A stack of four layers of electrons

Fermions with the Coulomb interaction fill parallel planes, each with density 1/(πr_s²) and a neutralizing background in that plane, with no tunnelling. In Hartree units, we bound the ground-state energy per particle, ε, for d = 0.4, 0.8 and 2.

Layer | Height z | Charge | r_s | Flavours | Principal masses
1 | 0 | −1 | 1.5 | 2 | 1, 9
2 | d | −1 | 1.5 | 4 | 2
3 | 2d | −1 | 1.5 | 1 | 0.5, 1
4 | 4d | −1 | 0.6 | 1 | 1, 5

Bounds on ε are rounded outwards (lower ones down, upper ones up). Gaps and the trial's gain come from the printed numbers.

A layer with ν flavours has kinetic energy at least t = 1/(ν m r_s²), and its Fermi sea has the exchange energy −8/(3π√ν r_s), with m the masses' geometric mean and exchange reduced by the ellipse. From above, each layer is independently a sea, a polarized sea or a crystal (a polarized determinant of Gaussians on a triangular lattice). Let x be its share of the particles.

Layer | Share x | t | Exchange | Best state | Kinetic | Potential
1 | 4/37 | 0.0741 | −0.372 | polarized | 0.148 | −0.526
2 | 4/37 | 0.0556 | −0.283 | polarized | 0.222 | −0.566
3 | 4/37 | 0.629 | −0.562 | sea | 0.629 | −0.562
4 | 25/37 | 1.242 | −1.36 | sea | 1.242 | −1.359
So Σxt = 0.921 and ε ≤ −0.14.

From below (Onsager, Lieb–Narnhofer), smear each charge of layer i, and its background, over a ball of radius Rᵢ, and let zᵢⱼ be the layers' distances. By Newton's theorem that can only lower repulsion. The smeared energy is positive, once the self-energies 3x/(5R) are added. A sheet's potential is −2πn|z|, so unsmearing the backgrounds costs xᵢ⟨|zᵢⱼ + h − h′| − zᵢⱼ⟩/r_s,j² for each ordered pair of layers, h and h′ being heights in their balls. Within a layer that's 18xR/(35r_s²). For hollow shells 3/5 and 18/35 become 1/2 and 2/3.

d = 0.4 | 1 | 2 | 3 | 4
R | 1.06 | 0.96 | 0.85 | 0.64
R/r_s | 0.71 | 0.64 | 0.57 | 1.1
self-energy | 0.061 | 0.068 | 0.076 | 0.633
own background | 0.026 | 0.024 | 0.021 | 0.618
The overlap 1–2 (1.06 + 0.96 > 0.4) costs 0.020, 2–3 (0.96 + 0.85 > 0.4) costs 0.016, 3–4 (0.85 + 0.64 > 0.8) costs 0.008 and 1–3 (1.06 + 0.85 > 0.8) costs 0.005. The remaining overlaps 1–4 and 2–4 together cost less than 0.001. So ε ≥ 0.921 − 0.838 − 0.689 − 0.050, which certifies −0.66.

d = 0.8 | 1 | 2 | 3 | 4
R | 1.24 | 1.12 | 1.23 | 0.65
R/r_s | 0.83 | 0.75 | 0.82 | 1.1
self-energy | 0.052 | 0.058 | 0.053 | 0.624
own background | 0.031 | 0.028 | 0.030 | 0.627
The overlap 1–2 (1.24 + 1.12 > 0.8) costs 0.010 and 2–3 (1.12 + 1.23 > 0.8) costs 0.010. The remaining overlaps 1–3 and 3–4 together cost less than 0.001. So ε ≥ 0.921 − 0.787 − 0.716 − 0.021, which certifies −0.61.

d = 2 | 1 | 2 | 3 | 4
R | 1.55 | 1.5 | 1.55 | 0.65
R/r_s | 1.0 | 1.0 | 1.0 | 1.1
self-energy | 0.042 | 0.043 | 0.042 | 0.624
own background | 0.038 | 0.037 | 0.038 | 0.627
The overlaps 1–2 and 2–3 together cost 0.001. So ε ≥ 0.921 − 0.751 − 0.740 − 0.001, which certifies −0.58.

ε ≥ | d = 0.4 | d = 0.8 | d = 2
equal shells | −0.76 (R = 0.57) | −0.73 (R = 0.6) | −0.73 (R = 0.61)
unequal shells | −0.73 | −0.67 | −0.64
unequal balls | −0.66 | −0.61 | −0.58
best gap/1.06, the trial's gain over Σxt | 49% | 44% | 42%